Two electrons in a tilted quartic well, in one dimension

Two electrons (ħ = m = 1) move in the continuum on the whole line, in the potential v(x) = 0.02x⁴ − 0.12x² + 0.2x. They have the softened Coulomb repulsion w(r) = 1/√(r² + 0.25). E is the lowest singlet, and E′ the lowest triplet.

Bounds, including those on v, orbital energies and Onsager's cost, are rounded outwards (lower ones down, upper ones up); a tiny safety margin can shift even round values. Tabulated gaps come from the printed numbers.

Cutting the line at ±6 with Neumann conditions can only lower E, and v ≥ 20.399 outside. With one or two electrons out there, their repulsion dropped and the rest bounded as below, the energy is at least −0.174 + 20.399 = 20.225 or 2 × 20.399 = 40.798. So a lower bound for |x| < 6 holds on the whole line, up to 20.225.

Inside the cuts, orbitals 1 to 4 have energies of at least −0.174, 0.329, 0.794, 1.403. Dropping w gives E ≥ −2 × 0.174 = −0.348.

Onsager: w is positive definite, so the two electrons with countercharges 0.8 and 0.6 at −2 and 0.5 have energy ≥ 0, self-terms included. In place of their repulsion, v gains 0.8w(|x + 2|) + 0.6w(|x − 0.5|), at a cost of ½(2 + 0.8² + 0.6²)w(0) + 0.48w(2.5) ≤ 3.189. The new levels inside the cuts give E ≥ 2 × 1.121 − 3.189 = −0.947, worse than dropping w.

A preliminary trial state gives E ≤ 0.5. Bazley's inequality w ≥ P[P(w + c)⁻¹P]⁻¹P − c holds for any projection P and shift c > 0. If P keeps the orbital products with energy under the cutoff 0.5 + c, all others stay at or above 0.5, and a finite matrix gives the bound. For the orbitals (1,1) alone, ⟨w⟩ ≈ 1.097 would become 1/1.044 − 0.1 ≈ 0.858 at c = 0.1. The cutoff 0.6 keeps (1,1) and (1,2), where 1/(w + 0.1) ≈ [[1.044, −0.236], [−0.236, 1.460]]. From unrounded entries and orbital energies, H becomes [[0.5468, 0.1609], [0.1609, 0.7669]], which gives 0.461. The best trial state's main configurations in the first eight orbitals have these uncertified weights.
orbitals | energy | in that matrix's lowest state | in the best trial state
(1,1) | −2 × 0.174 = −0.348 | 0.7823 | 0.6024
(1,2) | −0.174 + 0.329 = 0.155 | 0.2177 | 0.2474
(1,3) | −0.174 + 0.794 = 0.620 | left out | 0.0741
(2,2) | 2 × 0.329 = 0.658 | left out | 0.0661
(2,3) | 0.329 + 0.794 = 1.123 | left out | 0.0049
(1,4) | −0.174 + 1.403 = 1.229 | left out | 0.0026
(3,3) | 2 × 0.794 = 1.588 | left out | 0.0014
all others | – | under 0.0005 | 0.0011

Rayleigh–Ritz with walls at ±6 gives upper bounds, and gaps are relative to w's effect, 0.840.
c | cutoff | Neumann states | lower | upper | gap | time
0.1 | 0.6 | 2 | 0.46 | 0.67 | 25% | 20 ms
1 | 1.5 | 6 | 0.4887 | 0.4978 | 1.1% | 30 ms
3 | 3.5 | 17 | 0.4916 | 0.4934 | 0.21% | 30 ms
7 | 7.5 | 42 | 0.49219 | 0.49245 | 0.031% | 40 ms
15 | 15.5 | 110 | 0.492277 | 0.492313 | 0.0043% | 50 ms
30 | 30.5 | 277 | 0.4922850 | 0.4922914 | 0.00076% | 90 ms
So 0.4922850 ≤ E ≤ 0.4922914. Even without w, the enclosures of the orbital energies would leave a gap of 3.1×10⁻⁶. The trial state has ⟨w⟩ ≈ 0.559 and largest natural occupations 1.717, 0.269, 0.013, under 0.001.

The same method encloses the other state.
state | bound without w (inside the cuts) | main orbitals and weight | lower | upper | minus E
lowest triplet | 0.155 | (1,2), 94% | 0.578572 | 0.578585 | [0.0862806, 0.0863000]

Other repulsions give:
w | E | E′ − E
0.1/√(r² + 0.25) | [−0.23966, −0.23965] | [0.44196, 0.44198]
0.25/√(r² + 0.25) | [−0.08609, −0.08608] | [0.35601, 0.35604]
0.5/√(r² + 0.25) | [0.14414, 0.14415] | [0.23375, 0.23377]
1.5/√(r² + 0.25) | [0.73022, 0.73024] | [0.03284, 0.03287]